Onsager's lower bound for Fm⁴⁰⁺

The fermium ion Fm⁴⁰⁺ has 60 electrons and a fixed nucleus, with H = Σᵢ(−½∇ᵢ² − 100/rᵢ) + W (continuum, nonrelativistic, atomic units), where W sums 1/rᵢⱼ over 1770 pairs. Bound its lowest energy E by replacing W with a one-electron potential.

Bounds are rounded outwards (lower ones down, upper ones up). Gaps and percentages come from the printed numbers.

The Hartree–Fock determinant [Kr] 4d¹⁰ 4f¹⁴ ¹S gives E ≤ −30474. Its repulsion, 8142, is a spherical Hartree energy of 8585 less X = 443 for exchange and self-interaction. Dropping W leaves hydrogenic shells with 2, 8, 18 and 32 electrons, so E ≥ −100²(2/2 + 8/8 + 18/18 + 32/32) = −40000.

Smear each electron into a unit cloud ∝ exp(−|x − xᵢ|²/s²). By Newton's theorem two clouds repel by at most 1/rᵢⱼ, and the 60 clouds minus any screening charge σ have positive Coulomb energy, a square that we drop. If σ is a sum of Gaussians with charges q and radii a,

W ≥ Σᵢu(rᵢ) − D,  u(r) = Σq erf(r/√(a² + s²))/r − 1/(√(2π)s),  D = ΣΣqq′/√(π(a² + a′²)).

The electrons are now independent, so E is at least the sum of the 60 lowest levels of −½∇² − 100/r + u, less D. One Gaussian, with q = 53.3, a = 0.15 and s = 0.041, makes u = 53.3 erf(r/√0.024181)/r − 1/(0.041√(2π)) and D = 53.3²/(0.15√(2π)) ≤ 7555.68. Sturm counts bound the levels from below, per electron: 1s² −4624.56, 2s² −893.93, 2p⁶ −888.18, 3s² −265.73, 3p⁶ −257.07, 3d¹⁰ −237.89, 4s² −119.09, 4p⁶ −114.01, 4d¹⁰ −103.10, 4f¹⁴ −84.51, so E ≥ −23955.22 − 7555.68 ≥ −31511.

Mean radii run from 0.015 to 0.32, so let each electron take, at each r, the allowed s that makes u largest. Each row refits the parameters (the first four rows start from the later ones), and its gap is measured from −30474.

Gaussians in σ | total charge | allowed widths | E ≥ | gap | gap/X | seconds
1 | 53.3 | 0.041 | −31511 | 1037 | 2.34 | 0.7
4 | 59.96 | 0.034 | −31219 | 745 | 1.68 | 0.6
4 | 60.2 | 0.021, 0.06 | −31003 | 529 | 1.19 | 0.9
4 | 59.93 | 0.017, 0.036, 0.078 | −30949 | 475 | 1.07 | 0.9
1 | 52 | all | −31334 | 860 | 1.94 | 0.4
2 | 58.1 | all | −30930 | 456 | 1.03 | 0.6
3 | 59.9 | all | −30900 | 426 | 0.962 | 2
4 | 60 | all | −30898 | 424 | 0.957 | 3

Of the first row's gap, more Gaussians alone remove 28%, free widths alone 17%, and both 59%.

With the single width 0.034, (q, a) = (0.86, 0.036), (5.2, 0.046), (14.6, 0.094), (39.3, 0.25) gives D ≤ 8139.97 and, per electron, the lower bounds 1s² −4554.57, 2s² −857.19, 2p⁶ −843.33, 3s² −261.70, 3p⁶ −251.56, 3d¹⁰ −228.93, 4s² −109.24, 4p⁶ −104.07, 4d¹⁰ −93.42, 4f¹⁴ −78.28, so E ≥ −23078.58 − 8139.97 ≥ −31219.

The last row's (q, a) = (1.6, 0.014), (5.6, 0.041), (15.6, 0.1), (37.2, 0.26) gives D ≤ 8398.34 (the unrounded sum of self-energies near 72.9, 305, 971, 2123 and cross terms near 233, 279, 258, 912, 893, 2351). At a few radii, with one term for each Gaussian and the smeared electron's self-energy last, adding the terms as rounded:

r | best s | u(r) | screened charge 100 − ru
0.01 | 0.011 | 92 + 146 + 174 + 161 − 36 = 537 | 94.6
0.02 | 0.013 | 69 + 137 + 172 + 161 − 31 = 508 | 89.8
0.05 | 0.022 | 31.8 + 97.6 + 159.2 + 158.9 − 18.1 = 429.4 | 78.5
0.1 | 0.035 | 16.0 + 55.5 + 127.6 + 152.6 − 11.4 = 340.3 | 66.0
0.2 | 0.060 | 8.0 + 28.0 + 76.8 + 132.2 − 6.6 = 238.4 | 52.3
0.5 | 0.16 | 3.20 + 11.20 + 31.19 + 72.87 − 2.49 = 115.97 | 42.0

Its lowest levels, beside those of the bare nucleus:

subshell | electrons | −100²/2n² | level ≥ | running sum
1s | 2 | −5000 | −4477.95 | −8955.90
2s | 2 | −1250 | −838.87 | −10633.64
2p | 6 | −1250 | −817.98 | −15541.52
3s | 2 | −556 | −256.88 | −16055.28
3p | 6 | −556 | −245.97 | −17531.10
3d | 10 | −556 | −224.97 | −19780.80
4s | 2 | −313 | −103.60 | −19988.00
4p | 6 | −313 | −98.29 | −20577.74
4d | 10 | −313 | −88.21 | −21459.84
4f | 14 | −313 | −74.23 | −22499.06

So E ≥ −22499.06 − 8398.34 ≥ −30898, and the gap of 424 is 1.4% of the upper bound's size and 5.2% of the repulsion. Deleting each Gaussian in turn, without refitting, costs 73, 371, 1220 and 2309.

Evaluating each step in the determinant splits the gap (uncertified):

source | first row | last row
smearing | 460 | 186
square: clouds about their mean | 295 | 233
square: that mean minus σ | 241 | 1
the rest: orbital relaxation, mesh and rounding | 41 | 4

The hole energy, u minus the potential of σ, stands in for exchange. Per electron:

orbital | ⟨r⟩ | s there | exchange | hole energy | ratio
1s | 0.015 | 0.012 | −35.3 | −53.7 | 1.5
2s | 0.063 | 0.025 | −14.8 | −25.8 | 1.7
2p | 0.053 | 0.023 | −14.8 | −28.5 | 1.9
3s | 0.16 | 0.050 | −7.72 | −14.0 | 1.8
3p | 0.15 | 0.047 | −7.60 | −14.7 | 1.9
3d | 0.13 | 0.042 | −7.48 | −15.6 | 2.1
4s | 0.32 | 0.090 | −4.14 | −7.62 | 1.8
4p | 0.32 | 0.090 | −4.00 | −7.76 | 1.9
4d | 0.31 | 0.087 | −3.76 | −7.87 | 2.1
4f | 0.29 | 0.082 | −3.45 | −7.94 | 2.3

Summed over the determinant's electrons, hole energies overshoot exchange by 37, 104, 136 and 133 in shells n = 1, 2, 3 and 4. The gap is 5.9 times the 4f orbital's binding energy, 71.7, far too coarse for ionization energies.